When does a star of 1 + 3 + 10 relativistic bosons with masses 1, 2 and 10 collapse?

In the 3D continuum, H = Σ √(pᵢ² + mᵢ²) − GΣ mᵢmⱼ/rᵢⱼ, with ħ = c = 1. The bosons are 1 of mass 1 (A), 3 of mass 2 (B) and 10 of mass 10 (C). Bound G*, the coupling beyond which H has no lower bound.

Final and intermediate bounds are rounded outwards (lower ones down, upper ones up), with each t rounded up. Gaps come from the printed bounds.

1. Sharing out the pairs. By Kato's inequality, √(p² + m²) ≥ |p| ≥ 2/(πr) about any point. Split each pair's attraction between its two ends, and call a particle's total its load. Then H ≥ 0 if G times every load is at most 2/π. In units of G, the strengths total 12 for BB, 4500 for CC, 6 for AB, 100 for AC and 600 for BC.
Split evenly, each A carries (0.5·6 + 0.5·100) = 53, B carries (12 + 0.5·6 + 0.5·600)/3 = 105 and C carries (4500 + 0.5·100 + 0.5·600)/10 = 485. So G* ≥ 2/(π·485) ≥ 0.001312.
If A takes none of AB, A takes all of AC and B takes all of BC, each A carries 100, B carries (12 + 6 + 600)/3 = 206 and C carries (4500)/10 = 450. So G* ≥ 2/(π·450) ≥ 0.001414.

2. A collapsing state. √(p² + m²) ≤ |p| + m, and e^(−ar) has ⟨|p|⟩ = 8a/(3π). Clouds from e^(−ar) and e^(−br) have ⟨1/r₁₂⟩ = ab(a² + 3ab + b²)/(a + b)³, which is 5a/8 at a = b. Put A in a state so wide that only its rest mass counts, B in a state so wide that only its rest mass counts and C in e^(−λr). The kinetic energy is at most the rest mass plus 80λ/(3π). The attraction is Gλ times 4500·5·1/8 = 2812.5. If that wins, ⟨H⟩ → −∞ as λ grows, so G* ≤ 80/(3π·2812.5) ≤ 0.003019.

Result: 0.001414 ≤ G* ≤ 0.003019. Relative to the upper bound, 0.003019, the gaps are 56.5% (even split) and 53.2% (tuned split).

Below collapse, use √(p² + m²) ≥ t|p| + m√(1 − t²) with t ≥ πG·load/2, so that t|p| cancels each load. From above, ⟨√(p² + m²)⟩ ≤ √(⟨p²⟩ + m²). At G = 0.001, t = 0.158, 0.324, 0.707 puts the lowest energy above √(1 − 0.158²) + 6·√(1 − 0.324²) + 100·√(1 − 0.707²) ≥ 77.38. Step 2's state at λ = 2.9 puts it below 1 + 3·2 + 10·√(2.9² + 10²) − 0.001·2.9·2812.5 ≤ 102.97, against the rest mass 107.

Second case. The bosons are 1 of mass 1 (A), 3 of mass 6 (B) and 10 of mass 10 (C).

1. Sharing out the pairs. In units of G, the strengths total 108 for BB, 4500 for CC, 18 for AB, 100 for AC and 1800 for BC.
Split evenly, each A carries (0.5·18 + 0.5·100) = 59, B carries (108 + 0.5·18 + 0.5·1800)/3 = 339 and C carries (4500 + 0.5·100 + 0.5·1800)/10 = 545. So G* ≥ 2/(π·545) ≥ 0.001168.
If A takes all of AB, A takes all of AC and B takes 0.76 of BC, each A carries (18 + 100) = 118, B carries (108 + 0.76·1800)/3 = 492 and C carries (4500 + 0.24·1800)/10 = 493.2. So G* ≥ 2/(π·493.2) ≥ 0.001290.

2. A collapsing state. Put A in a state so wide that only its rest mass counts, B in e^(−2λr) and C in e^(−3λr). The kinetic energy is at most the rest mass plus 288λ/(3π). The attraction is Gλ times 108·5·2/8 + 4500·5·3/8 + 1800·2·3·(2² + 3·2·3 + 3²)/5³ ≥ 11250. If that wins, ⟨H⟩ → −∞ as λ grows, so G* ≤ 288/(3π·11250) ≤ 0.002717.

Result: 0.001290 ≤ G* ≤ 0.002717. Relative to the upper bound, 0.002717, the gaps are 57.0% (even split) and 52.5% (tuned split).

At G = 0.0009, t = 0.167, 0.696, 0.698 puts the lowest energy above √(1 − 0.167²) + 18·√(1 − 0.696²) + 100·√(1 − 0.698²) ≥ 85.52. Step 2's state at λ = 0.96 puts it below 1 + 3·√(1.92² + 6²) + 10·√(2.88² + 10²) − 0.0009·0.96·11250 ≤ 114.25, against the rest mass 119.

Third case. The bosons are 1 of mass 2 (A), 3 of mass 3 (B) and 10 of mass 6 (C).

1. Sharing out the pairs. In units of G, the strengths total 27 for BB, 1620 for CC, 18 for AB, 120 for AC and 540 for BC.
Split evenly, each A carries (0.5·18 + 0.5·120) = 69, B carries (27 + 0.5·18 + 0.5·540)/3 = 102 and C carries (1620 + 0.5·120 + 0.5·540)/10 = 195. So G* ≥ 2/(π·195) ≥ 0.003264.
If A takes all of AB, A takes all of AC and B takes 0.88 of BC, each A carries (18 + 120) = 138, B carries (27 + 0.88·540)/3 = 167.4 and C carries (1620 + 0.12·540)/10 ≤ 168.5. So G* ≥ 2/(π·168.5) ≥ 0.003778.

2. A collapsing state. Put A in e^(−λr), B in e^(−2λr) and C in e^(−4λr). The kinetic energy is at most the rest mass plus 376λ/(3π). The attraction is Gλ times 27·5·2/8 + 1620·5·4/8 + 18·2·(1² + 3·2 + 2²)/3³ + 120·4·(1² + 3·4 + 4²)/5³ + 540·2·4·(2² + 3·2·4 + 4²)/6³ ≥ 5089.7. If that wins, ⟨H⟩ → −∞ as λ grows, so G* ≤ 376/(3π·5089.7) ≤ 0.007839.

Result: 0.003778 ≤ G* ≤ 0.007839. Relative to the upper bound, 0.007839, the gaps are 58.4% (even split) and 51.8% (tuned split).

At G = 0.002, t = 0.434, 0.526, 0.530 puts the lowest energy above 2·√(1 − 0.434²) + 9·√(1 − 0.526²) + 60·√(1 − 0.530²) ≥ 60.33. Step 2's state at λ = 0.33 puts it below √(0.33² + 2²) + 3·√(0.66² + 3²) + 10·√(1.32² + 6²) − 0.002·0.33·5089.7 ≤ 69.32, against the rest mass 71.